The ground-state spin of Fe₆Mo₂ as a sulfide-bridged doubly bridged double cubane

Sites 1, 2, 7, 8 are Fe³⁺ (s = 5/2); sites 3, 5 are Fe²⁺ (s = 2); sites 4, 6 are Mo³⁺ (s = 3/2). H = Σ J Sᵢ·Sⱼ over 14 bonds (model values, cm⁻¹):
J = 300 on 1–4, 2–4, 6–7, 6–8
J = 200 on 1–2, 1–3, 2–3, 5–7, 5–8, 7–8
J = 100 on 3–4, 3–6, 4–5, 5–6
Without diagonalizing, which total spin from 0 to 17 has the least energy E(S)? M is the total Sᶻ.

Bounds are rounded outwards (lower ones down, upper ones up) unless marked “about”. Differences and the percentage come from the printed bounds.

Lieb–Mattis fails on the loop 1–2–3–1, with its 3 antiferromagnetic bonds. A best collinear state turns 3, 4, 7, 8 down and frustrates 1–2, 3–4, 5–6, 7–8, for an energy −12200 + 2×3100 = −6000 and |M| = 0.

S(A) sums the spins on the sites A, and a ⊗ b → c gives the sizes of two spins and of their sum. In a coupled state Sᵢ acts as gᵢS(A) (projection theorem), with g = 1 at first. Joining A to B adds the energy K times the product S(A)·S(B), where K = Σ J gᵢgⱼ over the bonds between them:
  Align S(3,4) to 7/2: g = 3/7 for s = 3/2 and 4/7 for s = 2, inner bonds 100×3 = 300.
  Align S(5,6) to 7/2: g = 3/7 for s = 3/2 and 4/7 for s = 2, inner bonds 100×3 = 300.
  S₁ with S₂, 5/2 ⊗ 5/2 → 4: product (20 − 8.75 − 8.75)/2 = 1.25, K = 200, energy 250; g scales by 1/2 and 1/2.
  S₇ with S₈, 5/2 ⊗ 5/2 → 4: product (20 − 8.75 − 8.75)/2 = 1.25, K = 200, energy 250; g scales by 1/2 and 1/2.
  S(1,2) with S(3,4), 4 ⊗ 7/2 → 1/2: product (0.75 − 20 − 15.75)/2 = −17.5, K = 2×200×(1/2)×(4/7) + 2×300×(3/7)×(1/2) = 1700/7, energy −4250; g scales by (20 − 17.5)/0.75 = 10/3 and −7/3.
  S(1,2,3,4) with S(5,6), 1/2 ⊗ 7/2 → 4: product (20 − 0.75 − 15.75)/2 = 1.75, K = 100×(−4/3)×(3/7) + 100×(−1)×(4/7) = −800/7, energy −200; g scales by (0.75 + 1.75)/20 = 1/8 and 7/8.
  S(1…6) with S(7,8), 4 ⊗ 4 → 0: product (0 − 20 − 20)/2 = −20, K = 2×200×(1/2)×(1/2) + 2×300×(3/8)×(1/2) = 212.5, energy −4250.
So min E ≤ 2×300 + 2×250 − 2×4250 − 200 = −7600, with S = 0. A matrix-product state certifies E(0) ≤ −7772.1. Any sector with a lower bound above that is out.

Split H − 300M into solvable pieces, whose minima add up to a lower bound. M′ is a piece's own M:
  −100 S₃·S₄ is least at 2 ⊗ 3/2 → 7/2: 100×(−3) = −300; likewise S₅·S₆
  100 S₄·S(1,2,5) is least at 3/2 ⊗ 7 → 11/2: 100×(−12) = −1200; likewise S₆·S(3,7,8)
  100 S(1,2,3,4)² − 300M′ is least at spin 1/2: 100×0.75 − 300×(1/2) = −75; likewise S(5,6,7,8)²
Bonds in several pieces get their full J: 200 + 100 = 300 on 1–4; 200 − 100 = 100 on 3–4 (and bonds equivalent by symmetry). The pieces' fields total 300 on every site. Subtract the squares' s(s+1) terms, 5450. The sum is −2×300 − 2×1200 − 2×75 − 5450 = −8600, so at M = S, E(S) ≥ −8600 + 300S. That reaches −7772.1 at S ≈ 2.76, and excludes S ≥ 3.

A moment bound minimizes ⟨H⟩ requiring only ⟨O†O⟩ ≥ 0 for spin polynomials O of a given degree (at degree 3, scalars and vectors on connected sites), and that S² acts as S(S+1) in the moments used. Optimality adds two facts about a sector's lowest state: ⟨[H, Sᵢ·Sⱼ×Sₖ]⟩ = 0, and ⟨[O, [H, O]]⟩ ≥ 0 for O = Σ c Sᵢ·Sⱼ. Certified bounds on E(S) (costs are for S = 0), with a dash where one wasn't run:
S | multiplets | degree 1 (10 moments, <0.1 s) ≥ | degree 2 (109, <0.1 s) ≥ | + optimality (109, 0.2 s) ≥ | + degree 3 (496, 2 s) ≥ | trial ≤
0 | 1180 | −9233.6 | −7782.2 | −7780.9 | −7772.5 | −7772.1
1 | 3376 | −9146.5 | −7701.3 | −7700.7 | −7684.2 | −7677.6
2 | 5116 | −8972.1 | −7536.8 | – | – | –
3 | 6204 | −8710.3 | −7269.0 | – | – | –
The spins not listed are already excluded.

Degree 1 removes none; degree 2 removes S = 1 and 2. E(0) is enclosed to 0.4 cm⁻¹ (0.0051% of 7772.1). So the ground state has S = 0, as the collinear state suggests. The lowest level of another spin lies between −7684.2 + 7772.1 = 87.9 and −7677.6 + 7772.5 = 94.9 cm⁻¹ higher. In H − hM, no higher spin crosses before h = 87.9 cm⁻¹, about 94 T at g = 2 (0.9337 cm⁻¹ per tesla).

Uncertified, symmetrized ⟨Sᵢ·Sⱼ⟩ at S = 0 in the last relaxation (trial state in brackets), for one bond of each symmetry class: 1.23 (1.25) on 1–2, −4.92 (−4.93) on 1–3, −3.69 (−3.70) on 1–4, 2.98 (2.98) on 3–4, −2.46 (−2.46) on 3–6.